The order of the low levels of BeHeH⁵⁺ (isosceles triangle with apex angle 120°, R = 0.6 bohr)

Two electrons move in the continuum around fixed nuclei: He and H are each a distance R from Be, at an angle of 120°, where R = 0.6. In atomic units Ĥ = h₁ + h₂ + 1/r₁₂, with h = −∇²/2 − 2/r_He − 4/r_Be − 1/r_H. Energies omit the nuclear repulsion, 4/0.6 + 8/0.6 + 2/1.039 ≈ 21.925. The point group is Cs, with He at (0.48, 0, 0), Be at (−0.12, −0.09, 0) and H at (−0.49, 0.37, 0). Levels are numbered 1¹A′, 2¹A′, … in each sector. How much of their order can be proved?

Bounds are rounded outwards (lower ones down, upper ones up). Gaps come from the printed numbers.

The states of h below −2 are counted by the eigenvalues above 1 of its Birman–Schwinger kernel. Expanding that in 1518 Sturmians, with a bound on the rest, shows that eigenvalue number 15 is at most 0.902, so there are only 14: 10×a′ + 4×a″. Gaussian orbitals |i⟩ approximate those, and 9×a′ + 4×a″ more allow for correlation. Bounds on their residuals prove h ≥ Σ eᵢ|i⟩⟨i| − 2(1 − P), where P projects on all 27. These are the main ones used below, with their radius about the centre of charge, their mean inverse distance from each kind of centre (which shows where they sit) and their e:

orbital | √⟨r²⟩ | ⟨1/r_He⟩ | ⟨1/r_Be⟩ | ⟨1/r_H⟩ | e
1a′ | 0.426 | 1.85 | 4.01 | 1.62 | −13.064
2a′ | 0.782 | 2.38 | 1.67 | 1.24 | −6.630
3a′ | 0.919 | 1.15 | 1.49 | 1.64 | −5.428
1a″ | 0.959 | 1.17 | 1.36 | 1.07 | −5.027
4a′ | 1.2 | 0.92 | 1.32 | 0.95 | −4.463
5a′ | 1.6 | 0.94 | 0.82 | 0.89 | −2.939

Without repulsion a configuration has its bare energy, the sum of its e. A state with an electron outside P is only known to lie above −13.064 − 2 = −15.064, a ceiling on every bound from these orbitals. Bazley's projection restores part of the repulsion: by Cauchy–Schwarz, 1/r₁₂ is at least the operator that is (Q r₁₂ Q)⁻¹ on a set Q of configurations and 0 elsewhere, so that replacement lowers every level. Here Q holds all 729 products, and the true Ĥ in the same space gives upper bounds (19 s). Each gap is relative to the level's distance below the one-electron ion at −13.063.

level | leading configuration (uncertified) | its bare energy | lower | upper | gap
1¹A′ | (1a′)² 98% | −13.064 − 13.064 = −26.128 | −23.869 | −23.709 | 1.5%
1³A′ | 1a′ 2a′ over 99% | −13.064 − 6.630 = −19.694 | −18.461 | −18.440 | 0.39%
2¹A′ | 1a′ 2a′ 97% | −13.064 − 6.630 = −19.694 | −18.119 | −18.023 | 1.9%
2³A′ | 1a′ 3a′ 98% | −13.064 − 5.428 = −18.492 | −17.359 | −17.340 | 0.44%
3¹A′ | 1a′ 3a′ 96% | −13.064 − 5.428 = −18.492 | −17.147 | −17.080 | 1.7%
1³A″ | 1a′ 1a″ 98% | −13.064 − 5.027 = −18.091 | −16.978 | −16.960 | 0.46%
1¹A″ | 1a′ 1a″ 96% | −13.064 − 5.027 = −18.091 | −16.823 | −16.774 | 1.3%
3³A′ | 1a′ 4a′ 98% | −13.064 − 4.463 = −17.527 | −16.588 | −16.575 | 0.37%
4¹A′ | 1a′ 4a′ 95% | −13.064 − 4.463 = −17.527 | −16.442 | −16.392 | 1.5%
4³A′ | 1a′ 5a′ 83% | −13.064 − 2.939 = −16.003 | −15.286 | −15.247 | 1.8%
5¹A′ | 1a′ 5a′ 96% | −13.064 − 2.939 = −16.003 | −15.255 | −15.200 | 2.6%

The same calculation puts every other level at −15.170 or above, so exactly 6·1 + 5·3 = 21 states lie lower, counting each level's spin and spatial degeneracy. The proved order is 1¹A′ < 1³A′ < 2¹A′ < 2³A′ < 3¹A′ < 1³A″ < 1¹A″ < 3³A′ < 4¹A′ < {4³A′, 5¹A′}, with overlapping enclosures in braces.

Separate Temple–Lehmann bounds with correlated Gaussians narrow 1¹A′ to [−23.7175557, −23.7175216], 1³A′ to [−18.443889, −18.442908], 2¹A′ to [−18.0405, −18.0329], 3¹A′ to [−17.104, −17.089], 1³A″ to [−16.963945, −16.963349] and 4¹A′ to [−16.418, −16.399].

Where one configuration makes up at least half of both a triplet and a singlet of the same symmetry, the best of these enclosures test Hund's rule. The means are those of the pure configuration in each spin:

configuration | levels | ⟨r₁₂⟩ | ⟨1/r₁₂⟩ | singlet − triplet | lower level
1a′ 2a′ | 1³A′, 2¹A′ | 0.909, 0.760 | 1.28, 1.77 | [0.402408, 0.410989] | triplet
1a′ 3a′ | 2³A′, 3¹A′ | 0.990, 0.890 | 1.19, 1.51 | [0.236, 0.270] | triplet
1a′ 1a″ | 1³A″, 1¹A″ | 1.01, 0.917 | 1.17, 1.43 | [0.140349, 0.189945] | triplet
1a′ 4a′ | 3³A′, 4¹A′ | 1.19, 1.16 | 0.984, 1.23 | [0.157, 0.189] | triplet
1a′ 5a′ | 4³A′, 5¹A′ | 1.52, 1.51 | 0.791, 0.830 | [−0.008, 0.086] | undecided